Bazley's bounds for a two-electron quantum dot

Two electrons in ℝ² have H = ½(p₁² + p₂² + r₁² + r₂²) + V in oscillator units, with V = 1/r at distance r. In effective atomic units that is ω = 1. E is the lowest level with relative angular momentum 0 (a singlet) and an unexcited centre of mass.

Bounds are rounded outwards (lower ones down, upper ones up); a tiny safety margin can shift even round values. Gaps and other percentages come from the printed numbers.

Write the state as f(r) times the free exp(−r²/4). On f, H = 2 + K + V, and means ⟨…⟩ have the weight r exp(−r²/2). Here Krᵏ = k rᵏ − k² rᵏ⁻², so Kr² = −4 + 2r² and Kr⁴ = −16r² + 4r⁴. ⟨Krᵏ⟩ = 0 and ⟨r⟩ = μ = √(π/2) ≈ 1.253314 give ⟨r⁻¹⟩ = μ, ⟨r²⟩ = 2, ⟨r³⟩ = 3μ, ⟨r⁴⟩ = 8, ⟨r⁵⟩ = 15μ, ⟨r⁶⟩ = 48, ⟨r⁷⟩ = 105μ, ⟨r⁸⟩ = 384 and ⟨r⁹⟩ = 945μ.

K has eigenfunctions f₀ = 1, f₁ = 1 − (1/2)r² and f₂ = 1 − r² + (1/8)r⁴, at 0, 2 and 4, and ⟨f₁²⟩ = ⟨1 − r² + (1/4)r⁴⟩ = 1 − 2 + 2 = 1 and ⟨f₂²⟩ = ⟨1 − 2r² + (5/4)r⁴ − (1/4)r⁶ + (1/64)r⁸⟩ = 1 − 4 + 10 − 12 + 6 = 1. If P projects on the first n, Schwarz's inequality gives Bazley's V ≥ P(PV⁻¹P)⁻¹P. K plus this smaller operator is an n × n matrix with all other levels untouched, so its levels are lower bounds. V⁻¹ = r needs
⟨f₀|r|f₀⟩ = ⟨r⟩ = μ
⟨f₀|r|f₁⟩ = ⟨r − (1/2)r³⟩ = μ − (3/2)μ = −(1/2)μ
⟨f₁|r|f₁⟩ = ⟨r − r³ + (1/4)r⁵⟩ = μ − 3μ + (15/4)μ = (7/4)μ
⟨f₀|r|f₂⟩ = ⟨r − r³ + (1/8)r⁵⟩ = μ − 3μ + (15/8)μ = −(1/8)μ
⟨f₁|r|f₂⟩ = ⟨r − (3/2)r³ + (5/8)r⁵ − (1/16)r⁷⟩ = μ − (9/2)μ + (75/8)μ − (105/16)μ = −(11/16)μ
⟨f₂|r|f₂⟩ = ⟨r − 2r³ + (5/4)r⁵ − (1/4)r⁷ + (1/64)r⁹⟩ = μ − 6μ + (75/4)μ − (105/4)μ + (945/64)μ = (145/64)μ.
Normalized, V⁻¹ ≈ [[1.253, −0.6267, −0.1567], [−0.6267, 2.193, −0.8617], [−0.1567, −0.8617, 2.840]], which is inverted before rounding.
n = 1 gives the level 1/(μ) ≈ 0.798 < 2, so E − 2 ≥ 0.797.
For n = 2, inverting and adding K gives [[0.931, 0.266], [0.266, 2.532]], with lowest eigenvalue 1.7315 − √(0.8005² + 0.266²) ≈ 0.888 < 4, so E − 2 ≥ 0.887.
For n = 3, inverting and adding K gives [[0.991, 0.346, 0.160], [0.346, 2.638, 0.213], [0.160, 0.213, 4.426]], with lowest eigenvalue 0.917 < 6, so E − 2 ≥ 0.917.

From above, ⟨1/r − (1/2)r⟩ = μ − (1/2)μ = (1/2)μ and ⟨1/r − r + (1/4)r³⟩ = μ − μ + (3/4)μ = (3/4)μ give the Ritz matrix [[1.2533, 0.6267], [0.6267, 2.9400]], with lowest eigenvalue 2.09665 − √(0.84335² + 0.6267²) ≈ 1.046. Here are the bounds on E − 2, with gaps relative to V's shift of this level, about 1.00.
n | lower | upper | gap
1 | 0.797 | 1.254 | 46%
2 | 0.887 | 1.046 | 16%
4 | 0.932 | 1.017 | 8.5%
8 | 0.957 | 1.008 | 5.1%
16 | 0.972 | 1.004 | 3.2%
32 | 0.981 | 1.002 | 2.1%
The last step divides the gap by 3.2/2.1 ≈ 1.5 ≈ 2^0.6, and 90% of the rest is the lower bound's, measured from the middle of the final enclosure. Even functions miss the cusp f′(0)/f(0) = 1. Inner projections and Rayleigh–Ritz on 3 powers of r, odd ones included (7 ms), give 0.99999999999 ≤ E − 2 ≤ 1.00000000001. Altogether 2.99999999999 ≤ E ≤ 3.00000000001.